The spinless Salpeter equation for a particle of mass 5 in a rounded cone

In the continuum in three dimensions (ħ = c = 1), H = √(p² + 25) + V(r), with V = 5√(1 + r²). Bound the lowest level E for ℓ = 0, 1 and 2. Gaps are relative to the kinetic energy, without the rest mass.

Bounds are rounded outwards (lower ones down, upper ones up). Gaps and other percentages come from the printed numbers.

Two local substitutes for the root give lower bounds. One is Herbst's inequality, which in the sector ℓ is |p| ≥ C/r with C = 2Γ(ℓ/2 + 1)²/Γ(ℓ/2 + ½)². It's applied after √(p² + 25) ≥ s|p| + 5√(1 − s²) for any s in [0, 1]. The other uses that the square root is operator monotone: for any φ(r), 25 + p² ≥ M = 25 + φ′ + (2ℓ + 2)φ/r − φ², so H ≥ V + √M if M ≥ 0. From above, the root lies below each tangent (25 + p² + μ²)/(2μ), which gives a Schrödinger operator, and Ritz's method can take it exactly in momentum space. All bounds are proved in interval arithmetic. Brackets show the gap to the best bound on the other side.

For ℓ = 0, where the kinetic energy is about 0.677 (uncertified):
- With C = 2/π and s = 0.34, V + 0.34C/r ≥ 5.9153, with its minimum at r ≈ 0.36, and the mass adds about 4.7021, so E ≥ 10.617 (109%).
- φ = 20.5r/(4 + r²) gives M = 25 + 61.5/(4 + r²) − 461.25r²/(4 + r²)² and E ≥ 11.341 (2.0%), tightest at r ≈ 0.56.
- φ = 21.7r/(4 + r²) − 0.328r/(1 + r²) gives M = 25 − 0.984/(1 + r²) + 65.1/(4 + r²) + 0.548416r²/(1 + r²)² + 14.2352r²/((1 + r²)(4 + r²)) − 514.29r²/(4 + r²)² and E ≥ 11.3474 (1.1%), tightest at r ≈ 0 and 0.68.
- The best φ solves a Klein–Gordon problem: a validated node count shows 25 + p² ≥ max(11.3512 − V, 0)², so E ≥ 11.3512 (0.52%).
- The nonrelativistic tangent μ = 5 adds 5 to the level of p²/10 + V, at most 6.42119, so E ≤ 11.4212 (10%).
- The tangent μ = 5.68 adds about 5.04070 to the level of p²/11.36 + V, at most 6.33734, so E ≤ 11.3781 (4.0%).
- The radial function e^(−3r) has ⟨V⟩ ≈ 5.72255 and ⟨p²⟩ = 9, so Jensen's inequality would put its kinetic term below 5.83096. Its momentum density, ∝ p²/(p² + 9)⁴, gives about 5.75253, so E ≤ 11.4751 (18%).
- Polynomials of 4, 6 and 8 terms times e^(−10r) give E ≤ 11.43383, 11.35549 and 11.35473 (1.8 s).
So 11.3512 ≤ E ≤ 11.35473, a gap of 0.52%. The last Ritz step gained 22% of that.

For ℓ = 1, where the kinetic energy is about 1.09 (uncertified):
- With C = π/2 and s = 0.49, V + 0.49C/r ≥ 7.105, with its minimum at r ≈ 0.56, and the mass adds about 4.359, so E ≥ 11.46 (66%).
- φ = 21.5r/(4 + r²) gives M = 25 + 107.5/(4 + r²) − 505.25r²/(4 + r²)² and E ≥ 12.158 (2.2%), tightest at r ≈ 0.72.
- φ = 23r/(4 + r²) − 0.47r/(1 + r²) gives M = 25 − 2.35/(1 + r²) + 115/(4 + r²) + 0.7191r²/(1 + r²)² + 21.62r²/((1 + r²)(4 + r²)) − 575r²/(4 + r²)² and E ≥ 12.169 (1.2%), tightest at r ≈ 0 and 0.77.
- The best φ gives E ≥ 12.1778 (0.39%).
- The nonrelativistic tangent μ = 5 adds 5 to the level of p²/10 + V, at most 7.32277, so E ≤ 12.3228 (13%).
- The tangent μ = 6.1 adds about 5.09918 to the level of p²/12.2 + V, at most 7.11567, so E ≤ 12.2149 (3.4%).
- The radial function r e^(−3.7r) has ⟨V⟩ ≈ 6.15312 and ⟨p²⟩ = 13.69, so Jensen's inequality would put its kinetic term below 6.22013. Its momentum density, ∝ p⁴/(p² + 13.69)⁶, gives about 6.13868, so E ≤ 12.2918 (10%).
- Polynomials of 4, 6 and 8 terms times r e^(−8r) give E ≤ 12.182951, 12.182076 and 12.182063 (1.8 s).
So 12.1778 ≤ E ≤ 12.182063, a gap of 0.39%. The last Ritz step gained 0.30% of that.

For ℓ = 2, where the kinetic energy is about 1.48 (uncertified):
- With C = 8/π and s = 0.58, V + 0.58C/r ≥ 8.212, with its minimum at r ≈ 0.71, and the mass adds about 4.073, so E ≥ 12.28 (46%).
- φ = 22.5r/(4 + r²) gives M = 25 + 157.5/(4 + r²) − 551.25r²/(4 + r²)² and E ≥ 12.925 (2.4%), tightest at r ≈ 0.85.
- φ = 24.6r/(4 + r²) − 0.71r/(1 + r²) gives M = 25 − 4.97/(1 + r²) + 172.2/(4 + r²) + 0.9159r²/(1 + r²)² + 34.932r²/((1 + r²)(4 + r²)) − 654.36r²/(4 + r²)² and E ≥ 12.941 (1.3%), tightest at r ≈ 0 and 0.90.
- The best φ gives E ≥ 12.9561 (0.30%).
- The nonrelativistic tangent μ = 5 adds 5 to the level of p²/10 + V, at most 8.19220, so E ≤ 13.1922 (16%).
- The tangent μ = 6.5 adds about 5.17308 to the level of p²/13 + V, at most 7.82688, so E ≤ 13.0000 (3.0%).
- The radial function r² e^(−4.3r) has ⟨V⟩ ≈ 6.55019 and ⟨p²⟩ = 18.49, so Jensen's inequality would put its kinetic term below 6.59470. Its momentum density, ∝ p⁶/(p² + 18.49)⁸, gives about 6.50879, so E ≤ 13.0590 (7.0%).
- Polynomials of 4, 6 and 8 terms times r² e^(−8r) give E ≤ 12.961294, 12.960594 and 12.960579 (1.9 s).
So 12.9561 ≤ E ≤ 12.960579, a gap of 0.30%. The last Ritz step gained 0.33% of that.

The step from ℓ = 0 to ℓ = 1 is therefore between 0.8230 and 0.8309.